Two protons and four neutrons in the 0g9/2 shell with a Gaussian force: bounds on the lowest I = 5, T = 1 level

Two protons and four neutrons occupy one j = 9/2 orbit, a finite basis of 20 states, as in the simplest model of ⁸⁶Mo on a ⁸⁰Zr core. In MeV,
H = −2 n₀ − 0.98 n₁ − 1.36 n₂ − 1.42 n₃ − 0.5 n₄ − 1.84 n₅ + 0.24 n₆ − 2.48 n₇ + 1.17 n₈ − 4.99 n₉,
where n_J counts the pairs of angular momentum J = 0, …, 9 (isospin 1 for even J, 0 for odd). The pair energies come, scaled and rounded, from an attraction ∝ exp(−r²/μ²) in even partial waves, and a repulsion half as strong in odd ones, with μ = 2 in units of the oscillator length. Bound E, the lowest of the 35 levels with total spin I = 5 and isospin T = 1.

Bounds are rounded outwards (lower ones down, upper ones up), and the certificate's collected terms down. Gaps and percentages come from the printed numbers.

⟨H⟩ depends only on the mean n_J ≥ 0, so minimizing it under any conditions that every state obeys bounds E from below. There are 6·5/2 = 15 pairs, so E ≥ 15·(−4.99) = −74.85. Written as a sum over pairs, T² fixes Y = n₀ + n₂ + n₄ + n₆ + n₈ at T(T + 1)/2 + 3·6·4/8 = 10. Likewise I² fixes X = 2 n₁ + 6 n₂ + 12 n₃ + 20 n₄ + 30 n₅ + 42 n₆ + 56 n₇ + 72 n₈ + 90 n₉ at I(I + 1) + 6·4·j(j + 1) = 30 + 594 = 624. These sum rules give −37.29, at n₀ = 91/12, n₈ = 29/12 and n₉ = 5.

The square of the rank-k multipole operator (k = 2, …, 9) can't be negative. Recoupled into pairs, it is G_k = 6 + 2 Σ R_k(J) n_J ≥ 0, with R_k(J) = −10(−1)^J{9/2 9/2 J; 9/2 9/2 k} (a 6j symbol). The isovector one (k ≥ 1) is G′_k = 18 + 2 (Σ_(J even) − 3 Σ_(J odd)) R_k(J) n_J ≥ 0. The SO(5) quasi-spin Casimir gives n₀ = [(6 − v)(20 − v)/4 + t(t + 1) − 2]/10 at seniority v and reduced isospin t. State counting allows (v, t) = (4, 2), (4, 1), (4, 0) and (6, 1), with n₀ = 6/5, 4/5, 3/5 and 0, so n₀ ≤ 6/5.

Of these 18 inequalities the minimum violates seven. Each step imposes the violated one that raises the bound most. Only the closest runners-up are named, and bounds come from the unrounded minima.
1. G′₁ = 18 − (198 n₀ − 570 n₁ + 174 n₂ − 450 n₃ + 118 n₄ − 234 n₅ + 30 n₆ + 78 n₇ − 90 n₈ + 486 n₉)/99 is −19.5 there. Imposing G′₁ ≥ 0 gives E ≥ −26.48, at n₀ = 189/32, n₁ ≈ 1.37, n₈ = 131/32 and n₉ ≈ 3.63. In its place, G₉ (which was −9.2) would give −32.63, n₀ ≤ 6/5 would give −34.68 and G₃ (which was −8.6) would give −35.36.
2. Imposing n₀ ≤ 6/5 gives E ≥ −24.55, at n₀ = 6/5, n₁ ≈ 1.37, n₂ ≈ 5.13, n₈ ≈ 3.67 and n₉ ≈ 3.63. In its place, G₉ (which was −3.6) would give −24.76, G₃ (which was −9.8) would give −24.80 and G₅ (which was −8.5) would give −25.52.
3. G₃ = 6 − (6006 n₀ + 4550 n₁ + 2093 n₂ − 555 n₃ − 2429 n₄ − 2709 n₅ − 1120 n₆ + 1568 n₇ + 2940 n₈ − 1764 n₉)/3003 is −3.5 there. Imposing G₃ ≥ 0 gives E ≥ −24.30, at n₀ = 6/5, n₂ ≈ 4.67, n₃ ≈ 1.55, n₆ ≈ 1.02, n₈ ≈ 3.11 and n₉ ≈ 3.45.
4. G₉ = 6 − (92378 n₀ − 75582 n₁ + 50388 n₂ − 27132 n₃ + 11628 n₄ − 3876 n₅ + 969 n₆ − 171 n₇ + 19 n₈ − n₉)/46189 is −0.61 there. Imposing G₉ ≥ 0 gives E ≥ −24.19, at n₀ = 6/5, n₁ ≈ 0.376, n₂ ≈ 4.44, n₃ ≈ 1.12, n₆ ≈ 1.53, n₈ ≈ 2.83 and n₉ ≈ 3.50.
Now all 18 hold. For a certificate, subtract the conditions with rounded multipliers, collect terms, and give all 15 pairs the lowest coefficient:
H ≥ H − 0.5013 G′₁ − 0.1204 (6/5 − n₀) − 0.1127 G₃ − 0.1727 G₉ − 3.703 (Y − 10) − 0.01571 (X − 624)
≥ 35.9527 − 4.0092 n₀ − 4.0096 n₁ − 4.0093 n₂ − 4.0095 n₃ − 3.9674 n₄ − 3.6124 n₅ − 4.0094 n₆ − 2.9066 n₇ − 4.0095 n₈ − 4.0092 n₉
≥ 35.9527 − 15·4.0096 ≥ −24.20. The unrounded certificate, which isn't printed, proves the stronger −24.19.
Leaving out one group at a time, the linear program falls to −32.63 without the G′_k, to −24.55 without the odd-rank G_k and to −24.37 without seniority, and can spare the even-rank G_k.

Trial states in this sector bound E from above. One of greatest G₂, with n_J ≈ 0.39, 0.62, 3.00, 0.74, 2.00, 0.48, 1.62, 0.79, 2.99, 2.37, gives E ≤ −18.29. The best I = 5, T = 1 vector in 443 determinants (40 ms), with n_J ≈ 0.70, 0.52, 2.21, 0.74, 2.23, 0.51, 2.59, 0.64, 2.27, 2.58, gives E ≤ −19.22. The best vector's excess of 4.98 MeV over −24.20 comes from the certificate's terms (multiplier times value in the unrounded state), led by 0.5013·5.72 for G′₁ (58%), 1.103·0.644 for n₇ (14%), 0.1127·4.61 for G₃ (10%), 0.1727·2.90 for G₉ (10%) and 0.3972·0.514 for n₅ (4%).

For O of the form a†a†a† (T1) or a†a†a (T2), the three-body terms of O†O + OO† ≥ 0 cancel, which leaves 49 matrix conditions on the n_J, of size ≤ 10. Step 4 violates 14, above all T2 at rank 15/2 and isospin 1/2. That one implies −37 n₀ + 67 n₁ − 50 n₂ + 33 n₃ + 64 n₄ + 34 n₅ + 10 n₆ + 26 n₇ + 23 n₉ ≥ 0, where step 4 has −108, and this cut alone gives −24.06. With all 49, a minimum (uncertified) has n_J ≈ 0.86, 0.41, 3.76, 1.26, 1.57, 0.02, 0.62, 0.00, 3.20, 3.31.
conditions | E ≥ | gap | time
sum rules | −37.29 | 284% | <1 ms
linear program | −24.19 | 78% | 2 ms
+ T1 | −24.19 | 78% | 30 ms
+ T2 | −22.46 | 51% | 70 ms
Gaps to the upper bound are shares of the 6.37 MeV of binding below −12.85, the mean energy of all T = 1 states. So −22.46 ≤ E ≤ −19.22 MeV, with the lower bound from the T2 row, whose own certificate isn't printed.

Nearby spins have these numbers of levels, two lower bounds and upper bound.
I | levels | linear program | + T1, T2 | E ≤
1 | 10 | −24.58 | −22.68 | −18.87
2 | 27 | −24.64 | −22.72 | −21.35
3 | 26 | −24.47 | −22.68 | −19.65
4 | 39 | −24.42 | −22.62 | −20.85
5 | 35 | −24.19 | −22.46 | −19.22
6 | 44 | −24.08 | −22.27 | −20.17
7 | 37 | −23.78 | −22.03 | −18.74
8 | 41 | −23.60 | −21.74 | −19.32
A further trial vector, of unrestricted spin, puts the lowest T = 1 level at or below −21.64. Run on all 21 possible spins, listed or not, the linear program leaves I ≤ 12 for it, the least bound among the rest being −21.54 at I = 13. Adding T1 and T2 leaves I ≤ 8, the least bound among the rest being −21.54 at I = 13, where only the linear program was run.